Weighted clusters for the transverse-field Ising ferromagnet on the stacked deltoidal trihexagonal lattice, J = (−1, −1, −1, −1, −1), h = 4

Spins 1/2 with Pauli matrices X, Y, Z sit on the infinite stacked deltoidal trihexagonal lattice (identical layers directly above each other). Its 3D cell has six sites (A, B1 to B3, C1, C2), and B1(−1,1,0) is B1 shifted by (−1,1,0) cells. Each cell's 18 bonds form five symmetry classes:
class 1, J₁ = −1: A–B1, A–B1(−1,1,0), A–B2, A–B2(−1,0,0), A–B3, A–B3(0,1,0) (in a layer, making sheets)
class 2, J₂ = −1: B1–C1, B1–C2, B2–C1(0,1,0), B2–C2, B3–C1, B3–C2(−1,0,0) (in a layer, making sheets)
class 3, J₃ = −1: B1–B1(0,0,1), B2–B2(0,0,1), B3–B3(0,0,1) (between layers, making chains)
class 4, J₄ = −1: A–A(0,0,1) (between layers, making chains)
class 5, J₅ = −1: C1–C1(0,0,1), C2–C2(0,0,1) (between layers, making chains)
H = Σ J ZᵢZⱼ − h Σ Xᵢ counts each bond once, with h = 4. Bound the ground-state energy per site, e.

Bounds are rounded outwards (lower ones down, upper ones up). Gaps and percentages come from the printed numbers.

Let z₁, z₂, z₃, z₄, z₅ be the means of ⟨ZZ⟩ over each class and x(A), x(B), x(C) those of ⟨X⟩ over each letter's sites. Then e = −z₁ − z₂ − 0.5 z₃ − (1/6)z₄ − (1/3)z₅ − (2/3)x(A) − 2x(B) − (4/3)x(C). A site's X term anticommutes with its half of its bonds, of norm 4 at an A site, 3 at a B site and 2.5 at a C site. Their squares add, so e ≥ −(1/6)√(4² + 4²) − (1/2)√(4² + 3²) − (1/3)√(4² + 2.5²) ≥ −5.0152.

Any state bounds e from above. These repeat a unit along the given cell vectors, perhaps with commuting or disjoint gates on top, so that interval arithmetic can evaluate them on the infinite lattice.
optimized unit | repeated by | e ≤
six unentangled spins | (1,0,0) (0,1,0) (0,0,1) | −4.3554
six spins with 18 commuting gates exp(−iθSᶻSᶻ), one a bond, in local axes | (1,0,0) (0,1,0) (0,0,1) | −4.3854
one 16-site and one 8-site cluster | (1,0,0) (1,−2,0) (0,0,2) | −4.3723
one 12-site cluster joined by three 4-site gates | (1,0,0) (0,1,0) (0,0,2) | −4.3844

For Anderson's cluster bound, spread one cell's total couplings, −6 for z₁, −6 for z₂, −3 for z₃, −1 for z₄, −2 for z₅, −4 for x(A), −12 for x(B) and −8 for x(C), over the matching terms in a cluster, to make an operator W. Averaged over its symmetry copies, ⟨W⟩ = 6e in the ground state, so e ≥ λ/6 for its lowest eigenvalue λ. The weights can be tuned, and other terms added with weights that cancel over equivalent places, since neither changes that average. These are four of 19 clusters tried with tuned weights, each the best trade-off of bound and simplicity in its size range, except II, picked as a weaker contrast:
I, a class-3 bond with eight of its ten neighbours: B1, B1(0,0,1), C1, C2, C1(0,0,1), C2(0,0,1), A, A(0,0,1), A(1,−1,0), A(1,−1,1)
II, a square with six of its 14 neighbours: B1, C1, C1(0,0,1), B1(0,0,1), C1(0,0,−1), C1(0,0,2), A, A(0,0,1), A(1,−1,0), A(1,−1,1)
III, a class-3 bond with its ten neighbours: B1, B1(0,0,1), B1(0,0,−1), B1(0,0,2), C1, C2, C1(0,0,1), C2(0,0,1), A, A(0,0,1), A(1,−1,0), A(1,−1,1)
IV, a class-3 bond with its ten neighbours and two further sites: B1, B1(0,0,1), B1(0,0,−1), B1(0,0,2), B1(0,0,−2), B1(0,0,3), C1, C2, C1(0,0,1), C2(0,0,1), A, A(0,0,1), A(1,−1,0), A(1,−1,1)

The table has certified lower bounds on e, with the number of free weights in brackets. The gap is from a row's best bound to the best trial state's energy, relative to that energy's magnitude, 4.3854.
cluster | sites | bonds by class | equal weights | tuned weights | added pair terms | added three-site terms | gap | seconds
I | 10 | 4+4+1+2+2 | −4.4612 | none free | none free | none free | 1.7% | 0.1
II | 10 | 4+2+1+2+3 | −4.5670 | −4.4771 (2) | −4.4662 (10) | −4.4656 (42) | 1.8% | 2
III | 12 | 4+4+3+2+2 | −4.6512 | −4.4420 (2) | −4.4369 (10) | not run | 1.2% | 2
IV | 14 | 4+4+5+2+2 | −4.7704 | −4.4389 (4) | −4.4292 (26) | not run | 1.0% | 34
On IV, tuned weights close 86% of the gap from −4.7704 and added pair terms 2.5%.

Number the sites of III from 1 to 12. Each row's terms share its weight evenly.
for | terms | equal weight | mean in a ground state of that W | tuned weight
z₁ | 1–9, 1–11, 2–10, 2–12 | −6 | 0.699 | −6
z₂ | 1–5, 1–6, 2–7, 2–8 | −6 | 0.574 | −6
z₃ | 1–2 | −1 | 0.678 | −1.9
z₃ | 1–3, 2–4 | −2 | 0.254 | −1.1
z₄ | 9–10, 11–12 | −1 | 0.666 | −1
z₅ | 5–7, 6–8 | −2 | 0.488 | −2
x(A) | 9, 10, 11, 12 | −4 | 0.597 | −4
x(B) | 1, 2 | −6 | 0.537 | −11.5
x(B) | 3, 4 | −6 | 0.963 | −0.5
x(C) | 5, 6, 7, 8 | −8 | 0.756 | −8
Equal weights let x(B) be 0.537 on site 1 but 0.963 on the equivalent site 3. Tuning gives these two terms the weights −5.8 and −0.25, and both means become 0.750 in a mixture of the tuned W's lowest states. With these rounded weights, interval Cholesky factorization proves W ≥ −26.6521, so e ≥ −4.4421. The table's −4.4420 comes from a separate certificate, with the weights tuned to seven decimals.

That optimum still tells apart operators that the lattice makes equivalent. Added terms equalize the set below, the best of up to four tried, using one of the eight further free weights.
added terms | mean beforehand | weight
Z₂Z₉, Z₁Z₁₀, Z₂Z₁₁, Z₁Z₁₂ | 0.453 | −0.6
Z₃Z₉, Z₄Z₁₀, Z₃Z₁₁, Z₄Z₁₂ | 0.498 | 0.6
The ten earlier weights are now −6, −6, −1.6, −1.4, −1, −2, −4, −11.8, −0.2, −8. With this rounding, W ≥ −26.6366, so e ≥ −4.4395, a gain of 0.0026. The table's −4.4369 comes from a separate certificate, with all ten free weights tuned to seven decimals.

The best lower bound is the table's entry for IV with added pair terms, whose certificate isn't printed. So −4.4292 ≤ e ≤ −4.3854, which is 0.0300 to 0.0738 below the unentangled state's −4.3554. Quantum Monte Carlo on 1152 sites at temperature 1/10 gives an uncertified −4.3890 ± 0.0012, 92% of the way from the lower bound to the upper.
uncertified mean | optimum of cluster IV | best trial state | difference × coefficient in e
z₁ | 0.5211 | 0.5949 | −0.0738
z₂ | 0.4206 | 0.4743 | −0.0537
z₃ | 0.4477 | 0.5316 | −0.0420
z₄ | 0.5764 | 0.6715 | −0.0159
z₅ | 0.4057 | 0.4273 | −0.0072
x(A) | 0.6829 | 0.5738 | 0.0727
x(B) | 0.7421 | 0.6923 | 0.0996
x(C) | 0.8196 | 0.7717 | 0.0639
The last column adds up to 0.0436, which differs from cluster IV's gap of 0.0438 owing to rounding.

Reusing cluster I, without added terms, at other values of h gives these bounds, beside some of its uncertified means:
h | e ≥ | x(A) | x(B) | x(C)
1 | −3.0857 | 0.13 | 0.17 | 0.20
2 | −3.3457 | 0.26 | 0.34 | 0.41
3 | −3.7926 | 0.45 | 0.54 | 0.63
5 | −5.3150 | 0.90 | 0.88 | 0.94
6 | −6.2442 | 0.95 | 0.93 | 0.97
8 | −8.1728 | 0.98 | 0.97 | 0.99
Used as a trial state at another h, the original ground state has energy e + (−(1/6)x(A) − 0.5 x(B) − (1/3)x(C))(h − 4), which can't be below that row's bound. Since e ≤ −4.3854, h = 6 gives (1/6)x(A) + 0.5 x(B) + (1/3)x(C) ≤ (−6.2442 + 4.3854)/(−2) ≤ 0.930 and h = 3 gives (1/6)x(A) + 0.5 x(B) + (1/3)x(C) ≥ (−3.7926 + 4.3854)/1 ≥ 0.592.